Nucleation of superconductivity at a surface in a stepped magnetic field

The linearized Ginzburg–Landau operator H = −∂²/∂x² + (−i∂/∂y − A(x))² + V(x) acts in the continuum half-plane, with ∂ψ/∂x = ½ψ at x = 0. The field B = A′ is 1 for 0 < x < 0.5, 0 for 0.5 < x < 1 and 1 for x > 1, and A(0) = 0. V is 0.5 for 0 < x < 0.5, and otherwise 0. Enclose E, the bottom of the spectrum.

Bounds are rounded outwards (lower ones down, upper ones up), and the least values of G and the parabolas' minima are rounded down. Gaps come from the printed numbers.

Here A = x, 0.5 and x − 0.5 in turn. For ψ = e^(iky)f(x), the potential for f is (A − k)² + V, with lowest level E(k).

From above, take f = 21 + 8x − 4x² on 0 < x < 3.5, and 0 elsewhere.
x | ∫f² | ∫f′² | ∫Af² | ∫A²f²
0 to 0.5 | 3859/15 | 56/3 | 8057/120 | 9587/420
0.5 to 1 | 4564/15 | 8/3 | 2282/15 | 1141/15
1 to 3.5 | 2500/3 | 1000/3 | 25625/24 | 269375/168
The best k is ⟨A⟩ ≈ 0.92266, with energy 0.2543 + 1.2204 − 0.8513 + 0.2503 (the last from V and the boundary), so E ≤ 0.874.

At k = 0.8, for any continuous F, expanding ∫(f′ + Ff)² ≥ 0 bounds E(k) by the least of G = F′ − F² + (A − 0.8)² + V.
x | F | G | least
0 to 0.25 | −0.5 + 0.12x | 1.01 − 1.48x + 0.9856x² | 0.701
0.25 to 0.5 | −0.54 + 0.28x | 1.1284 − 1.2976x + 0.9216x² | 0.710
0.5 to 0.75 | −0.78 + 0.76x | 0.2416 + 1.1856x − 0.5776x² | 0.690
0.75 to 1 | −0.72 + 0.68x | 0.2516 + 0.9792x − 0.4624x² | 0.725
1 to 1.25 | −0.76 + 0.72x | 1.8324 − 1.5056x + 0.4816x² | 0.702
1.25 to 1.5 | −0.81 + 0.76x | 1.7939 − 1.3688x + 0.4224x² | 0.691
1.5 to 1.75 | −0.87 + 0.8x | 1.7331 − 1.208x + 0.36x² | 0.719
1.75 to 2 | −0.87 + 0.8x | 1.7331 − 1.208x + 0.36x² | 0.721
2 to 2.25 | −0.79 + 0.76x | 1.8259 − 1.3992x + 0.4224x² | 0.717
2.25 to 2.5 | −0.52 + 0.64x | 2.0596 − 1.9344x + 0.5904x² | 0.696
above 2.5 | −1.42 + x | 0.6736 + 0.24x | 1.273
The boundary term has the right sign, as F(0) = −0.5 ≥ −0.5, so E(0.8) ≥ 0.690, against an uncertified estimate of 0.774.

Outside −2.5 ≤ k ≤ 3, |A − k| ≥ 2.5 for 0 ≤ x ≤ 1. Any zero of A − k then has 2.5 magnetic lengths of uniform field on each side. Cut out with Neumann ends, that oscillator starts above 0.98|B|, and the potential is higher everywhere else, so E(k) ≥ 0.98. In between, E(k) − k² is a minimum of functions linear in k, so it's concave and lies above its chords. Fine step potentials bound E(k) at each node:
k | E(k) ≥ | parabola below E back to the last node (rounded) | its minimum
−2.5 | 9.833 | – | –
0.3 | 0.945 | k² − 0.9743k + 1.1473 | 0.945 at 0.3
0.7 | 0.782 | k² − 1.4075k + 1.2773 | 0.782 at 0.7
0.8 | 0.773 | k² − 1.5900k + 1.4050 | 0.772 at 0.80
0.87 | 0.773 | k² − 1.6700k + 1.4690 | 0.771 at 0.835
1 | 0.785 | k² − 1.7777k + 1.5627 | 0.772 at 0.89
1.3 | 0.847 | k² − 2.0933k + 1.8783 | 0.782 at 1.05
1.9 | 0.967 | k² − 3.0000k + 3.0570 | 0.807 at 1.50
2.4 | 0.995 | k² − 4.2440k + 5.4206 | 0.917 at 2.12
3 | 0.999 | k² − 5.39333k + 8.17900 | 0.906 at 2.70
The weakest stretch, 0.8 to 0.87, gives E ≥ 0.771.

Finite elements at k = 0.836 give E ≤ 0.773358. Adding nodes where the bound is weakest, with each E(k) bounded to five places:
nodes | weakest k | lower | gap/max abs(B) | seconds
2 | 1.05 | −2.8 | 3.6 | 0.5
4 | 0.54 | 0.57 | 0.20 | 0.8
7 | 0.76 | 0.729 | 0.044 | 1
11 | 0.83 | 0.77317 | 1.9e-4 | 2
12 | 0.85 | 0.773281 | 7.7e-5 | 2
With 12 nodes, the parabolas stay above the unrounded upper bound outside [0.8, 0.87], so any minimizing k lies there.

At k = 0.836, ⟨x⟩ ≈ 1.19, ⟨(A − k)²⟩ ≈ 0.272 and E″ ≈ 0.97, and the regions hold 0.1704, 0.2486 and 0.5810 of the state (uncertified). The band dips at least 0.226 below the bulk Landau level 1.